The critical coupling of a confined well in two dimensions

(a) A particle in two dimensions is kept in r < 1, with ∂ψ/∂n = −4ψ at r = 1. It has H = p² − λv, with ħ = 1 and v = (1 − r)(1 + 2r). Enclose the coupling λ₁ above which it has a negative level.
(b) As in (a), with v = (1 − r)(1 + 3r).
(c) As in (a), with v = (1 − r)(1 + 4r).

Bounds are rounded outwards (lower ones down, upper ones up), and β is rounded up. Gaps and percentages come from the rounded numbers as printed.

(a) The lowest state f is radial. Here ∇²f = f″ + f′/r, with weight r. The wall sets f′(1) = −4f(1). Let G invert f ↦ −∇²f; here Grⁿ = ((n + 6)/4 − rⁿ⁺²)/((n + 2)²). Then 1/λ₁ is the top eigenvalue of the positive Birman–Schwinger operator K = Gv. The trace of K is (Gv)(0) = 3/8 + 7/36 − 1/4 = 23/72, so λ₁ ≥ 72/23 > 3.130.

For f > 0 and g = Kf, −∇²g = vf, so Barta's inequality and the Rayleigh quotient of g give inf f/g ≤ λ₁ ≤ ∫vfg/∫vg². Integrals use ∫rⁿ = 1/(n + 2) with the weight.

With f = 1, vf = 1 + r − 2r² and g = (1/72)h, where h = 23 − 18r² − 8r³ + 9r⁴.
  (23 − 18r² − 8r³ + 9r⁴)(f/g − 25/8) = 1/8 + 225r²/4 + 25r³ − 225r⁴/8 = r²(1 − r)(25/8 + 225r/8) + 425r²/8 + 1/8 ≥ 0
  ∫vfh = 23/2 + 23/3 − 16 − 26/5 + 37/6 + 25/7 − 9/4 = 2291/420
  ∫vh² = 529/2 + 529/3 − 943/2 − 1196/5 + 1013/3 + 1762/7 − 181 − 980/9 + 457/10 + 369/11 − 27/2 = 66092/693
So λ₁ ≥ 25/8 = 3.125 and λ₁ ≤ 72·(2291/420)/(66092/693) < 4.119.

By the trace, K's other eigenvalues are at most 23/72 − 165230/680427 ≤ 0.077 = β. This f has ∫vf² = 1/2 + 1/3 − 1/2 = 1/3, and Temple's inequality for K gives λ₁ ≥ (∫vfg − β∫vf²)/(∫vg² − β∫vfg) = (2291/30240 − 0.077·(1/3))/(16523/898128 − 0.077·(2291/30240)) > 3.987.

So 3.987 ≤ λ₁ ≤ 4.119, a gap of 3.2% of λ₁ itself. Numerically (uncertified) λ₁ ≈ 4.0826. On the same scale the lower bounds 3.130, 3.125 and 3.987 miss it by 23%, 23% and 2.3%, and the upper by 0.89%.

(b) The trace of K is (Gv)(0) = 3/8 + 7/18 − 3/8 = 7/18, so λ₁ ≥ 18/7 > 2.571.

With f = 1, vf = 1 + 2r − 3r² and g = (1/144)h, where h = 56 − 36r² − 32r³ + 27r⁴.
  (56 − 36r² − 32r³ + 27r⁴)(f/g − 18/7) = 648r²/7 + 576r³/7 − 486r⁴/7 = r³(576/7 − 486r/7) + 648r²/7 ≥ 0
  ∫vfh = 28 + 112/3 − 51 − 104/5 + 71/6 + 150/7 − 81/8 = 14003/840
  ∫vh² = 1568 + 6272/3 − 3360 − 11648/5 + 4624/3 + 21696/7 − 1159 − 10480/9 + 33/10 + 6642/11 − 729/4 = 9857957/13860
So λ₁ ≥ 18/7 > 2.571 and λ₁ ≤ 144·(14003/840)/(9857957/13860) < 3.376.

By the trace, K's other eigenvalues are at most 7/18 − 9857957/33271128 ≤ 0.093 = β. This f has ∫vf² = 1/2 + 2/3 − 3/4 = 5/12, and Temple's inequality for K gives λ₁ ≥ (∫vfg − β∫vf²)/(∫vg² − β∫vfg) = (14003/120960 − 0.093·(5/12))/(9857957/287400960 − 0.093·(14003/120960)) > 3.272.

So 3.272 ≤ λ₁ ≤ 3.376, a gap of 3.1% of λ₁ itself. Numerically (uncertified) λ₁ ≈ 3.3470. On the same scale the lower bounds 2.571, 2.571 and 3.272 miss it by 23%, 23% and 2.2%, and the upper by 0.87%.

(c) The trace of K is (Gv)(0) = 3/8 + 7/12 − 1/2 = 11/24, so λ₁ ≥ 24/11 > 2.181.

With f = 1, vf = 1 + 3r − 4r² and g = (1/24)h, where h = 11 − 6r² − 8r³ + 6r⁴.
  (11 − 6r² − 8r³ + 6r⁴)(f/g − 13/6) = 1/6 + 13r² + 52r³/3 − 13r⁴ = r³(52/3 − 13r) + 13r² + 1/6 ≥ 0
  ∫vfh = 11/2 + 11 − 25/2 − 26/5 + 1 + 50/7 − 3 = 138/35
  ∫vh² = 121/2 + 121 − 154 − 572/5 + 28 + 1304/7 − 49 − 56 − 22 + 492/11 − 12 = 25497/770
So λ₁ ≥ 13/6 > 2.166 and λ₁ ≤ 24·(138/35)/(25497/770) = 8096/2833 < 2.858.

By the trace, K's other eigenvalues are at most 11/24 − 2833/8096 ≤ 0.11 = β. This f has ∫vf² = 1/2 + 1 − 1 = 1/2, and Temple's inequality for K gives λ₁ ≥ (∫vfg − β∫vf²)/(∫vg² − β∫vfg) = (23/140 − 0.11·(1/2))/(2833/49280 − 0.11·(23/140)) = 44880/16187 > 2.772.

So 2.772 ≤ λ₁ ≤ 2.858, a gap of 3.0% of λ₁ itself. Numerically (uncertified) λ₁ ≈ 2.8346. On the same scale the lower bounds 2.181, 2.166 and 2.772 miss it by 23%, 24% and 2.2%, and the upper by 0.83%.